Lehmann's bounds on four ¹A′ levels of BeHeH⁵⁺ (isosceles triangle with apex angle 120°, R = 1 bohr)

Two electrons move in the continuum around fixed nuclei: He and H are each a distance R from Be, at an angle of 120°, where R = 1. In atomic units Ĥ = h₁ + h₂ + 1/r₁₂, with h = −∇²/2 − 2/r_He − 4/r_Be − 1/r_H. Energies omit the nuclear repulsion, 4/1 + 8/1 + 2/1.732 ≈ 13.155. The point group is Cs, with He at (0.80, 0, 0), Be at (−0.19, −0.16, 0) and H at (−0.82, 0.62, 0). In the sector ¹A′ (totally symmetric), the levels are E₀ ≤ E₁ ≤ …, with each multiplet counted once. Enclose the lowest few together.

Energy bounds are rounded outwards (lower ones and ρ down, upper ones up), and certified gaps are rounded up. Heights above E₀ and their percentages come from the printed bounds.

The states of h below −1.9 are counted by the eigenvalues above 1 of its Birman–Schwinger kernel. Expanding that in 1518 Sturmians, with a bound on the rest, shows that eigenvalue number 15 is at most 0.941, so there are only 14: 10×a′ + 4×a″. Gaussian orbitals |i⟩ approximate those, and 8×a′ + 3×a″ more allow for correlation. Bounds on their residuals prove h ≥ Σ eᵢ|i⟩⟨i| − 1.9(1 − P), where P projects on all 25. These are the main ones used below, with their radius about the centre of charge, their mean inverse distance from each kind of centre (which shows where they sit) and their e:

orbital | √⟨r²⟩ | ⟨1/r_He⟩ | ⟨1/r_Be⟩ | ⟨1/r_H⟩ | e
1a′ | 0.487 | 1.05 | 3.96 | 1.00 | −11.038
2a′ | 0.949 | 2.29 | 1.25 | 0.66 | −6.030
3a′ | 1.10 | 0.76 | 1.24 | 1.51 | −4.780
4a′ | 1.3 | 0.72 | 1.18 | 0.80 | −3.988
5a′ | 1.5 | 0.97 | 0.85 | 0.74 | −2.975
6a′ | 1.6 | 0.80 | 0.76 | 0.81 | −2.820
7a′ | 2.1 | 0.80 | 0.66 | 0.47 | −2.579

Without repulsion a configuration has its bare energy, the sum of its e. A state with an electron outside P is only known to lie above −11.038 − 1.9 = −12.938, a ceiling on every bound from these orbitals. Bazley's projection restores part of the repulsion: by Cauchy–Schwarz, 1/r₁₂ is at least the operator that is (Q r₁₂ Q)⁻¹ on a set Q of configurations and 0 elsewhere, so that replacement lowers every level.

Alone in Q, a configuration is lifted by 1/⟨r₁₂⟩, which is less than its true ⟨1/r₁₂⟩, while the others stay at their bare energies. The lowest few are:

sector | configuration | bare | ⟨r₁₂⟩ | bare + 1/⟨r₁₂⟩ | ⟨1/r₁₂⟩
¹A′ | (1a′)² | −11.038 − 11.038 = −22.076 | 0.5530 | −20.27 | 2.48
¹A′ | 1a′ 2a′ | −11.038 − 6.030 = −17.068 | 1.026 | −16.09 | 1.28
¹A′ | 1a′ 3a′ | −11.038 − 4.780 = −15.818 | 1.060 | −14.87 | 1.25
¹A′ | 1a′ 4a′ | −11.038 − 3.988 = −15.026 | 1.207 | −14.20 | 1.15
¹A′ | 1a′ 5a′ | −11.038 − 2.975 = −14.013 | 1.463 | −13.33 | 0.859
¹A′ | 1a′ 6a′ | −11.038 − 2.820 = −13.858 | 1.613 | −13.24 | 0.772
¹A′ | 1a′ 7a′ | −11.038 − 2.579 = −13.617 | 2.040 | −13.13 | 0.648

That projection supplies a ρ ≤ Eₙ. Take the lowest n Ritz functions ψ of K correlated Gaussians, with upper bounds λ and residuals r = (Ĥ − λ)ψ. If their matrix of (Ĥ − x)(Ĥ − ρ) has k negative eigenvalues, then at least k levels lie between x and ρ, so Eₙ₋ₖ > x. That is Lehmann's bound. Even with half its kinetic energy, h is certified to stay above −21. So with T the electrons' kinetic energy and any s > 0, Ĥ + c ≥ (T + s)/2 for c = 42 + s/2. Dividing the product by Ĥ + c gives a weighted bound, in which (ρ + c)μ takes the place of ‖r‖² when x is near λ, for a certified μ ≥ 2⟨r|(T + s)⁻¹|r⟩. For comparison, "one by one" estimates the gap from applying that to single functions from the top down, each taking as its ρ the better of the result for the level above and Bazley's bound on it.

¹A′ has 18·19/2 (a′⊗a′) + 7·8/2 (a″⊗a″) = 199 configurations. With Q made from the lowest orbitals:

orbitals | size of Q | E₀ ≥ | E₁ ≥ | E₂ ≥ | E₃ ≥ | E₄ ≥
1 | 1 | −20.268 | −17.068 | −15.818 | −15.026 | −14.013
2 | 3 | −20.233 | −16.053 | −15.818 | −15.026 | −14.013
3 | 6 | −20.211 | −16.053 | −15.026 | −14.855 | −14.013
4 | 7 | −20.207 | −16.052 | −15.026 | −14.854 | −14.013
6 | 16 | −20.171 | −16.043 | −14.851 | −14.159 | −13.858
9 | 31 | −20.163 | −16.007 | −14.846 | −14.156 | −13.488
14 | 65 | −20.147 | −16.006 | −14.808 | −14.119 | −13.325
19 | 120 | −20.114 | −15.967 | −14.778 | −14.113 | −13.284
25 | 199 | −19.954 | −15.901 | −14.707 | −14.026 | −13.273

Take n = 4, ρ = −13.273, s = 10 and c = 47. In brackets is each Ritz value's gap to its weighted lower bound, with both rounded outwards:

K | λ₀ | λ₁ | λ₂ | λ₃ | seconds
8 | −19.416 (18.092) | −15.257 (12.911) | −14.175 (10.946) | −13.518 (9.198) | 0.2
16 | −19.682 (3.423) | −15.686 (4.813) | −14.444 (5.943) | −13.790 (5.138) | 0.4
32 | −19.734 (0.286) | −15.797 (2.514) | −14.609 (2.312) | −13.918 (2.692) | 1.0
64 | −19.753 (0.042) | −15.833 (0.214) | −14.642 (0.633) | −13.965 (1.020) | 2.8
128 | −19.755 (0.012) | −15.839 (0.044) | −14.654 (0.087) | −13.976 (0.191) | 8.2
256 | −19.7566 (0.0013) | −15.8410 (0.0066) | −14.655 (0.016) | −13.978 (0.030) | 29

At K = 256, the certified gaps compare with the estimates from the matrix's diagonal alone:

level | ‖r‖²/(ρ − λ) | unweighted gap | μ(ρ + c)/(ρ − λ) | weighted gap | one by one
E₀ | 3.89/6.4836 ≈ 0.60 | 0.68 | 0.000232·33.727/6.4836 ≈ 0.0012 | 0.0013 | 0.0019
E₁ | 4.63/2.5680 ≈ 1.8 | 4.1 | 0.000494·33.727/2.5680 ≈ 0.0065 | 0.0066 | 0.014
E₂ | 4.39/1.382 ≈ 3.2 | 3.2 | 0.000619·33.727/1.382 ≈ 0.015 | 0.016 | 0.032
E₃ | 4.21/0.705 ≈ 6.0 | 3.7 | 0.000613·33.727/0.705 ≈ 0.029 | 0.030 | 0.029

level | leading configurations (uncertified) | best enclosure | height above E₀
E₀ | (1a′)² 98% | [−19.7579, −19.7566] | —
E₁ | 1a′ 2a′ 97% | [−15.8476, −15.8410] | [3.9090, 3.9169] (±0.10%)
E₂ | 1a′ 3a′ 96% | [−14.671, −14.655] | [5.0856, 5.1029] (±0.17%)
E₃ | 1a′ 4a′ 94% | [−14.008, −13.978] | [5.7486, 5.7799] (±0.27%)